Lowest level of a tetromino with repulsive, hard and free walls

A · ·
B C D

In the union of these 4 unit squares, a particle has the energy ∫|∇ψ|² + ∮αψ², so that ∂ψ/∂n + αψ = 0 on the boundary. Here α = 0 (free, or Neumann) along the left of AB; α = ∞ (hard, ψ = 0) along the bottom of BCD and the right of D; and α = 3 on every other wall. Bound the lowest eigenvalue λ, in the continuum. Also bound s = ∫ψ² over the walls with α = 3, for the normalized ground state.

Bounds are rounded outwards (lower ones down, upper ones up). Gaps and the bounds on s come from the printed numbers.

Along a straight run of squares, the energy per unit probability is at least the lowest level of an interval with the same length and end coefficients.

direction | runs | length | α at the ends | level ≥
along x | A | 1 | 0, 3 | 1.421
along x | BCD | 3 | 0, ∞ | 0.274
along y | AB | 2 | 3, ∞ | 1.844
along y | C, D | 1 | 3, ∞ | 6.030

No square's two runs are cheaper than B's, so slicing gives λ ≥ 2.118.

From above, try a piecewise bilinear ψ with these corner values:

 5  2  ·  ·
12  4  0  0
 0  0  0  0

Summed over A to D, ∫|∇ψ|² = (328 + 544 + 64 + 0)/6 = 156 and ∫ψ² = (1348 + 832 + 64 + 0)/36 = 187/3. The integral of ψ² is 83/3 where α = 3. So λ ≤ 717/187 ≤ 3.835.

Hersch's method gives each shared edge its own number p, and adds p∫ψ² over that edge to the energy on one side and −p∫ψ² on the other, which changes nothing in total. Each square then separates into intervals with these Robin coefficients at their ends (α at walls), and λ is at least the lowest square's level. The table gives each interval's two coefficients and its ground state, with rounded constants and coordinates measured within the square, and adds up the exact levels, each rounded down.

square | x ends: ground state | y ends: ground state | level ≥
A | (0, 3): cos(1.19x) | (0.19, 3): sin(1.31(1−y) + 0.41) | 1.421 + 1.703 = 3.124
B | (0, 1.7): cos(1.03x) | (∞, −0.19): sin(1.44y) | 1.055 + 2.072 = 3.127
C | (−1.7, 1.82): sinh(1.70(1−x) + 1.7) | (∞, 3): sin(2.46y) | −2.877 + 6.030 = 3.153
D | (−1.82, ∞): sinh(1.70(1−x)) | (∞, 3): sin(2.46y) | −2.901 + 6.030 = 3.129

Hence λ ≥ 3.124, set by A. Subdividing tightens this. Each row below uses the optimal p on its grid for the lower bound, and Rayleigh–Ritz with piecewise biquadratic functions for the upper one. Graded parts grow as 1:3:5:… from both ends.

parts per side | numbers p | functions | lower | upper | gap/upper | time
1 | 3 | 18 | 3.127 | 3.172 | 1.4% | 7 ms
2 equal | 22 | 68 | 3.137 | 3.155 | 0.57% | 10 ms
4 graded | 108 | 264 | 3.1477 | 3.1522 | 0.14% | 20 ms
8 graded | 472 | 1040 | 3.1505 | 3.1517 | 0.038% | 50 ms
16 graded | 1968 | 4128 | 3.15131 | 3.15160 | 0.0092% | 0.2 s

If α = 3 is changed to β, the old ground state shows that the new level is at most 3.15160 + (β − 3)s.

β | lower | upper | hence
1.5 | 2.4966 | 2.4970 | s ≤ 0.437
2.7 | 3.0566 | 3.0571 | s ≤ 0.317
3.3 | 3.2339 | 3.2345 | s ≥ 0.274
4.5 | 3.4827 | 3.4836 | s ≥ 0.220

The best biquadratic trial state has s = 0.294, with 45.6% along the top of A, 43.2% along the right of A and 11.2% along the top of CD.